A ring of 12 squares around 1/4 of a flux quantum

A B C D
E ○ ○ F
G H I J
K L · ·

A flux f = 1/4 threads the hole ○, and the lettered unit squares are field-free, with Neumann walls. Bound the lowest eigenvalue λ₁ of the continuum magnetic Laplacian.

Bounds, including those on the difference between two levels, are rounded outwards (lower ones down, upper ones up). Gaps and that difference come from the printed bounds.

For an upper bound, let ψ have constant modulus, and let its phase change only across the strips from the hole to the outside: B, C, E, F and I of length 1; HL of length 2. They add like resistors, to Σ1/length = 11/2, so λ₁ ≤ (π/2)²/(12×11/2) ≤ 0.0374.

From below, split ψ into its means on the squares and a remainder, which costs at least π². That gives 1/λ₁ ≤ 1/a + 1/π², where a is the lowest level of the squares' graph Laplacian, with the phase π/2 on GH and KL. Less 0.0208, that matrix has these Gaussian pivots:

square | neighbours | diagonal | pivot
A | B E | 1.9792 | 1.979
B | A C | 1.9792 | 1.474
C | B D | 1.9792 | 1.301
D | C F | 1.9792 | 1.210
E | A G | 1.9792 | 1.153
F | D J | 1.9792 | 1.112
G | E H K | 2.9792 | 2.080
H | G I L | 2.9792 | 2.498
I | H J | 1.9792 | 1.579
J | F I | 1.9792 | 0.429
K | G L | 1.9792 | 1.324
L | H K | 1.9792 | 0.00029

All 12 are positive, so a > 0.0208 and λ₁ ≥ 0.0207. On Crouzeix–Raviart triangles of diameter h:

h | edges | Liu's bound | linear Ritz | gap/Ritz | time
1 | 83 | 0.0230 | 0.0288 | 20% | 20 ms
1/2 | 310 | 0.0244 | 0.0268 | 9.0% | 20 ms
1/4 | 1196 | 0.02505 | 0.02597 | 3.5% | 30 ms
1/8 | 4696 | 0.02531 | 0.02568 | 1.4% | 0.1 s

Given Liu's bound on a higher level, Lehmann–Goerisch with quartic elements encloses two.

f | graph bound | given | λ₁ | λ₂ | strips' bound
1/12 | 0.00233 | λ₃ ≥ 0.497 | 0.002864 to 0.002865 | 0.3130 to 0.3132 | π²/2376 ≤ 0.00416
1/6 | 0.00931 | λ₃ ≥ 0.543 | 0.01141 to 0.01142 | 0.2723 to 0.2725 | π²/594 ≤ 0.0167
1/4 | 0.0207 | λ₃ ≥ 0.596 | 0.02548 to 0.02549 | 0.2276 to 0.2278 | π²/264 ≤ 0.0374
1/3 | 0.0363 | λ₃ ≥ 0.645 | 0.04467 to 0.04468 | 0.1849 to 0.1850 | 2π²/297 ≤ 0.0665
5/12 | 0.0547 | λ₃ ≥ 0.683 | 0.06746 to 0.06748 | 0.1475 to 0.1476 | 25π²/2376 ≤ 0.104
1/2 | 0.0676 | λ₃ ≥ 0.697 | 0.08316 to 0.08317 | 0.1269 to 0.1270 | π²/66 ≤ 0.150

At f = 1/2 they avoid crossing by 0.0437 to 0.0439, and the lower quartic state has these probabilities, in percent and uncertified:

 6.0  2.4  0.2  0.6
 9.9    ○    ○  3.0
14.3 14.0 10.5  6.7
16.4 16.0    ·    ·